Which solvable potential comes closest to a two-Yukawa nucleon–nucleon potential?

In the continuum in three dimensions, H = −41.5∇² + V(r), in MeV and fm, with V(r) = (1200e^(−3r) − 620e^(−1.5r))/r. With n radial nodes, bound the level (n = 0, ℓ = 0) by pointwise comparison with solvable potentials. Errors, in brackets, are relative to the binding energy.

Bounds are rounded outwards (lower ones down, upper ones up). Errors and the gap come from the printed numbers.

Let U be V plus the centrifugal term. If U − W ≥ c everywhere, min–max puts each level above c plus W's level, and U − W ≤ c puts it below. Each c is proved in interval arithmetic, for rounded parameters. Only some of the forms tried are listed. On each side the last is the best, leaving aside any that barely improves on a simpler one. Errors are measured from the middle of the node count's interval.

For n = 0, ℓ = 0, U = (1200e^(−3r) − 620e^(−1.5r))/r, and a validated node count gives −6.674 < E < −6.673.
- The Morse form, W = 41.5[α²b²(e^(−2α(r − s)) − 2e^(−α(r − s)))], has the level 41.5[−α²(b − n − ½)²] if b > n + ½, on the whole line, which only lowers it. With α = 2.3, s = 0.735 and b = 0.672: W = 99.13849344[e^(−4.6(r − 0.735)) − 2e^(−2.3(r − 0.735))] and U − W ≥ −3.808, tightest at r ≈ 0.56 and 1.7. Adding 41.5[−(2.3·0.172)²] ≈ −6.495 gives E ≥ −10.31 (54%).
- The Pöschl–Teller form, W = 41.5[α²s(s − 1)/sinh²(αr) − α²b(b + 1) sech²(αr)], has the level 41.5[−α²(b − s − 2n)²] if b > s + 2n. With α = 1.1, s = 1.77 and b = 2.09: W = 68.4380235/sinh²(1.1r) − 324.2934915 sech²(1.1r) and U − W ≤ 0, tightest at r ≈ 1.1 and ∞. Adding 41.5[−(1.1·0.32)²] ≈ −5.142 gives E ≤ −5.14 (23%).
The gap is 77%. This is how far the two best curves lie from U:
r | 0.58 | 1.1 | 1.9 | 3.5 | 6
probability inside r | 2% | 16% | 48% | 85% | 98%
Morse, below | 0.06 | 2.94 | 0.18 | 3.23 | 3.80
Pöschl–Teller, above | 10.46 | 0.06 | 1.83 | 0.46 | 0.01